Two electrons in an elliptic quantum dot

Two electrons in a trap with frequencies 1 and 1.2 have the relative Hamiltonian H = p² + ¼[x² + 1.44y²] + λ/r on ℝ², in oscillator units, with λ = 20. E₁ ≤ E₂ ≤ … are its triplet levels that are odd in x and even in y.

Bounds, including ρ, are rounded outwards (lower ones down, upper ones up). Gaps come from the printed numbers.

At λ = 0, the levels (i + ½) + 1.2(j + ½), with i odd and j even, begin with 2.1 at (1, 0), 4.1 at (3, 0), 4.5 at (1, 2), 6.1 at (5, 0), 6.5 at (3, 2), 6.9 at (1, 4), 8.1 at (7, 0), 8.5 at (5, 2), 8.9 at (3, 4), 9.3 at (1, 6), 10.1 at (9, 0), 10.5 at (7, 2), 10.9 at (5, 4), 11.3 at (3, 6) and 11.7 at (1, 8). The tangent 20/r ≥ 30/3.51 − 10r²/3.51³ takes 0.9250 off each squared trap frequency, leaving modes 0.2739 and 0.7176. So E₁ ≥ 9.316 from 8.5470 + 1.5 × 0.2739 + 0.5 × 0.7176 and E₂ ≥ 9.864 from 8.5470 + 3.5 × 0.2739 + 0.5 × 0.7176.

Trial functions are rᵏ cos lθ exp(−0.275r²), with θ the angle from the x axis and |l| ≤ k ≤ D. H sends rᵏ to (l² − k²)rᵏ⁻² + λrᵏ⁻¹ + (1.1k + 1.1)rᵏ + (0.0575 − 0.11 cos²θ)rᵏ⁺², and between l = 1, 3 and 5, cos²θ has diagonal 3/4, 1/2, 1/2 and couplings 1/4 and 1/4.

Levels rise with λ, and if Eₙ₊₁ ≥ ρ, a state with mean η < ρ and variance σ² proves Eₙ ≥ η − σ²/(ρ − η). So start from E₁₅ ≥ 11.7, and raise λ while the Ritz value of E₁₄ (D = 28) stays under that.
λ | Ritz values just below η | η − σ²/(ρ − η) | from here on
1 | 9.65, 10.47, 10.81, 11.19 | 11.5971 − (4.1×10⁻¹⁹)/(11.7 − 11.5971) | E₁₄ ≥ 11.597
2 | 9.55, 10.00, 10.82, 11.12 | 11.4878 − (9.8×10⁻¹⁹)/(11.597 − 11.4878) | E₁₃ ≥ 11.487
3 | 9.51, 9.88, 10.35, 11.14 | 11.4317 − (7.6×10⁻¹⁹)/(11.487 − 11.4317) | E₁₂ ≥ 11.431
3.5 | 9.38, 9.68, 10.04, 10.52 | 11.2938 − (2.7×10⁻¹⁹)/(11.431 − 11.2938) | E₁₁ ≥ 11.293
5.5 | 9.02, 9.99, 10.33, 10.70 | 11.2135 − (1.6×10⁻²³)/(11.293 − 11.2135) | E₁₀ ≥ 11.213
6.5 | 8.90, 9.39, 10.28, 10.65 | 11.0264 − (4.3×10⁻²²)/(11.213 − 11.0264) | E₉ ≥ 11.026
7.5 | 8.79, 9.25, 9.75, 10.56 | 10.9566 − (1.7×10⁻²¹)/(11.026 − 10.9566) | E₈ ≥ 10.956
8.5 | 8.09, 9.10, 9.59, 10.11 | 10.8358 − (4.8×10⁻²¹)/(10.956 − 10.8358) | E₇ ≥ 10.835
10.5 | 8.19, 8.81, 9.69, 10.25 | 10.7947 − (2.7×10⁻²⁴)/(10.835 − 10.7947) | E₆ ≥ 10.794
12 | 7.44, 8.68, 9.33, 10.12 | 10.7333 − (4.0×10⁻²⁴)/(10.794 − 10.7333) | E₅ ≥ 10.733
14 | 8.11, 9.32, 9.99 | 10.6928 − (4.7×10⁻²³)/(10.733 − 10.6928) | E₄ ≥ 10.692
16 | 8.75, 9.94 | 10.6189 − (5.4×10⁻²⁵)/(10.692 − 10.6189) | E₃ ≥ 10.618
18 | 9.37 | 10.5349 − (7.3×10⁻²⁵)/(10.618 − 10.5349) | E₂ ≥ 10.534

At λ = 20, take ρ = 10.534. The same inequality, Temple's, now bounds E₁ from the unrounded η and σ². E₁'s gap is relative to its Coulomb shift 7.86.
D | functions | E₁ | σ² for E₁ | gap | time
4 | 6 | [6.90, 10.09] | 1.4 | 41% | 6 ms
6 | 12 | [9.866, 9.967] | 0.057 | 1.3% | 9 ms
8 | 20 | [9.9611, 9.9625] | 0.00074 | 0.018% | 10 ms
12 | 42 | [9.962387487, 9.962387543] | 3.1×10⁻⁸ | 7.1×10⁻⁷% | 20 ms
Neither 4.1 nor 9.864 could have served as Temple's ρ for E₁. E₁'s trial state has weights 0.9000, 0.0968, 0.0032 in l = 1, 3, 5, and under 0.0001 in each other l.